4 + 2 unequal charges on the sphere S² with the Coulomb repulsion 1/r

6 classical particles lie on the unit sphere in ℝ³: 4 of kind A with charge q = 1 and 2 of kind B with charge q = 3. A pair at chord distance r has the energy qq′ times 1/r. Enclose the lowest total energy E₀.

Bounds are rounded outwards (lower ones down, upper ones up). Unless stated otherwise, gaps come from the printed bounds, and shares of the gap are rounded so that they add up.

With t = x·y = 1 − r²/2, two unit charges have f(t) = 1/(2 − 2t)^(1/2). The zonal polynomials of S² are P₁ = t, P₂ = (3t² − 1)/2, P₃ = (5t³ − 3t)/2, P₄ = (35t⁴ − 30t² + 3)/8, … By the addition theorem, Σ_ij z_i z_j P_k(t_ij) ≥ 0 for any weights z.

First take z = q. Then any h = Σ c_k P_k ≤ f with c₁, c₂, … ≥ 0 gives E₀ ≥ [100c₀ − 22h(1)]/2, as Σq = 10 and Σq² = 22. That is the Delsarte–Yudin problem for M = 50/11 ≈ 4.545 equal particles. If their low multipoles vanished, a particle's partners would have Σ t^j = M⟨t^j⟩ − 1, with the uniform average ⟨t^j⟩, that is −1, 0.5152, −1, … The best h of degree m touches f at the nodes t of their Gauss or Radau rule, with weights w, and proves 11 Σ w f. The table uses the unrounded t and w.
m | t (w) | f(t) | lower bound
1 | −11/39 (3.55) | 0.6245 | 24.355
2 | −1 (0.4), −4/21 (3.14) | 0.5000, 0.6481 | 24.621

A single h touches f at the same t for all pairs, whatever their charges. Instead give pairs of the kinds a and b their own h_ab = c_ab + Σ G_k[a, b] P_k ≤ f. If the matrices G_k are positive semidefinite, each multipole term T_k = ½ Σ_ij q_i q_j G_k[a_i, a_j] P_k(t_ij) is nonnegative, and E is a constant plus Σ_pairs qq′(f − h_ab) + Σ T_k. A certificate of degree 2, checked in interval arithmetic, is
h_AA = 0.77417 + 0.4483 P₁ + 0.174 P₂
h_AB = 0.74529 + 0.3251 P₁ + 0.0798 P₂
h_BB = 0.69877 + 0.2358 P₁ + 0.0366 P₂
The G_k pass an exact positivity test, with determinants 1.9×10⁻⁵, 3.6×10⁻⁷. The constant is qq′c_ab for each pair, less ½q² Σ_k G_k[a, a] for each particle:
E₀ ≥ 6 × 0.77417 + 24 × 0.74529 + 9 × 0.69877 − 2 × 0.6223 − 9 × 0.2724 = 25.12471.

Semidefinite programs give the best certificates. The middle columns are the dual optimum's nearest shell with at least 0.05 partners, as t (partners), and are uncertified.
degree | A around A | A around B | B around B | lower bound | seconds
1 | 0.009 (3) | −0.24 (4) | −0.552 (1) | 24.611 | 0.09
2 | 0.301 (2.05) | −0.132 (3.9) | −0.718 (1) | 25.126 | 0.1
3 | 0.304 (2.17) | −0.111 (3.48) | −0.574 (1) | 25.1844 | 0.2
6 | 0.274 (2.01) | −0.088 (3.65) | −0.53 (0.68) | 25.1993 | 0.3
12 | 0.275 (2.01) | −0.088 (3.64) | −0.531 (0.69) | 25.1993 | 0.6

The best of 800 numerical descents (point group C2v) has its nearest pairs in these ranges (up to four in a row).
pairs | t (partners) | energy of all such pairs
A around A | 0.44 (0.5), 0.21 (2), −0.88 (0.5) | 4.64549
A around B | 0.01 (1), −0.13 (2), −0.9 (1) | 15.31799
B around B | −0.45 (1) | 5.28384
So 25.1993 ≤ E₀ ≤ 25.2474. Relative to the correlation energy (the 13.75 saved over random positions), the gap is 4.6% with a single h of degree 2, and with matrices 4.6% at degree 1, 0.88% at 2, 0.46% at 3, 0.35% at 6 and 0.35% at 12.

From unrounded values, the last gap comes from T₄ (24%), T₂ (23%), f − h on AB pairs (23%), f − h on AA pairs (16%) and other terms, each no larger (14% in all). In the degree-12 certificate, the top eigenvectors of G₁, G₂, …, times the charges, weight a B 2.1, 1.13, −0.12, −1.49 times as much as an A, against the charge ratio 3.